Stacking of close-packed layers, with J₁, J₂, J₃, K and L

An infinite stack of close-packed layers has each layer in position A, B or C, unlike the one below. Let σᵢ = +1 if the step to layer i is A→B, B→C or C→A, and −1 otherwise. The energy is the sum over i of w = −J₁σᵢ₋₁σᵢ − J₂σᵢ₋₂σᵢ − J₃σᵢ₋₃σᵢ − Kσᵢ₋₃σᵢ₋₂σᵢ₋₁σᵢ − Lσᵢ₋₅σᵢ₋₄σᵢ₋₁σᵢ. Bound the least energy per layer, E₀, over all sequences, for (J₁, J₂, J₃, K, L) = (−4, 6, 1, −1, −4), (−3, −3, 2, −1, 2) and (−7, −4, −2, −4, −4).

Call a layer h if its two neighbours have the same position, and c otherwise. Then σ changes sign exactly at the h layers, so the letters fix every term. A sequence is a walk v → v′ on 16 states, the last four symbols, and w(x) is the cost of appending x. For any function u, u(v′) − u(v) telescopes, so E₀ ≥ min [w + u(v′) − u(v)] over all steps. Any cycle's mean cost is an upper bound, and the best u reaches the minimum mean cycle.

For (−4, 6, 1, −1, −4), no step is cheaper than appending h to ccch, so E₀ ≥ −4 − 6 − 1 − 1 − 4 = −16.

v | w(c) | w(h)
cccc | 2 | −2
ccch | 16 | −16
cchc | 2 | −2
cchh | 12 | −12
chcc | 2 | −2
chch | 16 | −16
chhc | 2 | −2
chhh | 12 | −12
hccc | −6 | 6
hcch | 8 | −8
hchc | −6 | 6
hchh | 4 | −4
hhcc | −6 | 6
hhch | 8 | −8
hhhc | −6 | 6
hhhh | 4 | −4

Write the state as abde, with c = +1 and h = −1. A linear program finds the best polynomial u of each degree.
Karp's algorithm finds the cycle (cccchhhh) = 24R, which gives E₀ ≤ −7. Gaps are relative to the full range of the energy per layer, from the minimum to the maximum mean cycle, 18.
Degree 1, 4 coefficients: u = (−5a − 5b − 5d)/2 gives E₀ ≥ −11, a gap of 22%.
Degree 2, 10 coefficients: u = (2ab + 4bd + 8de − 3a − 3b − 5d − 3e)/2 gives E₀ ≥ −7. Then no excess Δ = w + u(v′) − u(v) + 7 is negative:

v | u | Δ(c) | Δ(h)
cccc | 0 | 9 | 0
ccch | −5 | 21 | 0
cchc | −7 | 13 | 4
cchh | 4 | 13 | 0
chcc | −3 | 13 | 4
chch | −8 | 25 | 4
chhc | −2 | 13 | 4
chhh | 9 | 13 | 0
hccc | 1 | 0 | 7
hcch | −4 | 12 | 7
hchc | −6 | 4 | 11
hchh | 5 | 4 | 7
hhcc | 2 | 0 | 7
hhch | −3 | 12 | 7
hhhc | 3 | 0 | 7
hhhh | 14 | 0 | 3

Δ vanishes along hhhh → hhhc → hhcc → hccc → cccc → ccch → cchh → chhh → hhhh, which repeats (cccchhhh), the polytype 24R with layers ABCABCBCBCABCACACABCABAB, so E₀ = (2L − J₂)/2 = −7. No other cycle ties. A cheapest fault, …(cccchhhh) h (cccchhhh)…, pays 3 on hhhh → hhhh. Now vary J₂ alone. As E₀ is concave, certificates at the crossings and limits (not shown) prove the whole table.

a ground state | E₀ | range
(ch) = 4H | 5 + J₂ | J₂ ≤ −43/2
(chchh) = 10H | (3J₂ − 18)/5 | −43/2 ≤ J₂ ≤ −4
(cchchhch) = 8H | (J₂ − 8)/2 | −4 ≤ J₂ ≤ 0
(cccchhhh) = 24R | (−8 − J₂)/2 | 0 ≤ J₂ ≤ 12
(h) = 2H | 2 − J₂ | J₂ ≥ 12

For (−3, −3, 2, −1, 2), no step is cheaper than appending h to hchc, so E₀ ≥ −3 − 3 − 2 + 1 − 2 = −9.

v | w(c) | w(h)
cccc | 3 | −3
ccch | 1 | −1
cchc | 5 | −5
cchh | −5 | 5
chcc | 3 | −3
chch | 1 | −1
chhc | 5 | −5
chhh | −5 | 5
hccc | 7 | −7
hcch | 5 | −5
hchc | 9 | −9
hchh | −1 | 1
hhcc | 7 | −7
hhch | 5 | −5
hhhc | 9 | −9
hhhh | −1 | 1

Karp's algorithm finds the cycle (chhh) = 8H, which gives E₀ ≤ −9/2. Gaps are relative to the full range, 8.
Degree 1, 4 coefficients: u = (2a + 2b + 4d)/3 gives E₀ ≥ −19/3, a gap of 23%.
Degree 2, 10 coefficients: u = (ab + 3ae − 2b − d − 3e − bd − 2be)/2 gives E₀ ≥ −5, a gap of 6.3%.
Degree 3, 14 coefficients: u = (−9d − 16e − 11bd − 18de − 11ade)/8 gives E₀ ≥ −9/2. Then no excess Δ = w + u(v′) − u(v) + 9/2 is negative:

v | u | Δ(c) | Δ(h)
cccc | −65/8 | 15/2 | 51/4
ccch | 25/8 | 13/2 | 5/4
cchc | 33/8 | 0 | 5/4
cchh | 7/8 | 0 | 27/4
chcc | −43/8 | 15/2 | 29/4
chch | 47/8 | 1 | 5/4
chhc | 11/8 | 11/2 | 5/4
chhh | −15/8 | 0 | 49/4
hccc | −43/8 | 35/4 | 6
hcch | 3/8 | 53/4 | 0
hchc | 11/8 | 27/4 | 0
hchh | 29/8 | 5/4 | 0
hhcc | −21/8 | 35/4 | 1/2
hhch | 25/8 | 31/4 | 0
hhhc | −11/8 | 49/4 | 0
hhhh | 7/8 | 5/4 | 11/2

Δ vanishes along chhh → hhhc → hhch → hchh → chhh, which repeats (chhh), the polytype 8H with layers ABCBCBAB, so E₀ = (J₁ − J₃ − 2L)/2 = −9/2. No other cycle ties. A cheapest fault, …(chhh) chhchhh (chhh)…, pays 5/4 on hchh → chhc and 5/4 on chhc → hhch, or 5/2 in all. Now vary J₃ alone.

a ground state | E₀ | range
(h) = 2H | J₃ − 1 | J₃ ≤ −3
(ch) = 4H | −4 | −3 ≤ J₃ ≤ 1
(chhh) = 8H | (−7 − J₃)/2 | 1 ≤ J₃ ≤ 11/3
(chh) = 9R | (−5 − 3J₃)/3 | J₃ ≥ 11/3

For (−7, −4, −2, −4, −4), no step is cheaper than appending h to cccc, so E₀ ≥ −7 − 4 − 2 − 4 − 4 = −21.

v | w(c) | w(h)
cccc | 21 | −21
ccch | 9 | −9
cchc | 9 | −9
cchh | 5 | −5
chcc | 21 | −21
chch | 9 | −9
chhc | 9 | −9
chhh | 5 | −5
hccc | 13 | −13
hcch | 1 | −1
hchc | 1 | −1
hchh | −3 | 3
hhcc | 13 | −13
hhch | 1 | −1
hhhc | 1 | −1
hhhh | −3 | 3

Karp's algorithm finds the cycle (cchchhch) = 8H, which gives E₀ ≤ −6. Gaps are relative to the full range, 27.
Degree 1, 4 coefficients: u = −9e/2 gives E₀ ≥ −12, a gap of 22%.
Degree 2, 10 coefficients: u = (−a − b − 5d − 9e − 2ad − 2be − 4de)/2 gives E₀ ≥ −6. Then no excess Δ = w + u(v′) − u(v) + 6 is negative:

v | u | Δ(c) | Δ(h)
cccc | −12 | 27 | 0
ccch | 3 | 11 | 0
cchc | −1 | 7 | 0
cchh | 6 | 7 | 0
chcc | −9 | 27 | 0
chch | 2 | 11 | 0
chhc | 2 | 7 | 0
chhh | 5 | 7 | 0
hccc | −9 | 16 | 5
hcch | 6 | 0 | 5
hchc | −2 | 0 | 9
hchh | 5 | 0 | 9
hhcc | −6 | 16 | 5
hhch | 5 | 0 | 5
hhhc | 1 | 0 | 9
hhhh | 4 | 0 | 9

Δ vanishes along hhch → hchc → chcc → hcch → cchc → chch → hchh → chhc → hhch, which repeats (cchchhch), the polytype 8H with layers ABCACBCB, so E₀ = (J₂ + 2L)/2 = −6. No other cycle ties. A cheapest fault, …(cchchhch) hch (cchchhch)…, pays 5 on hhch → hchh. Now vary J₂ alone.

a ground state | E₀ | range
(ch) = 4H | 8 + J₂ | J₂ ≤ −49/2
(chchh) = 10H | (3J₂ − 9)/5 | −49/2 ≤ J₂ ≤ −22
(cchchhch) = 8H | (J₂ − 8)/2 | −22 ≤ J₂ ≤ −2
(cchhhh) = 18R | (−17 − J₂)/3 | −2 ≤ J₂ ≤ 7
(h) = 2H | −1 − J₂ | J₂ ≥ 7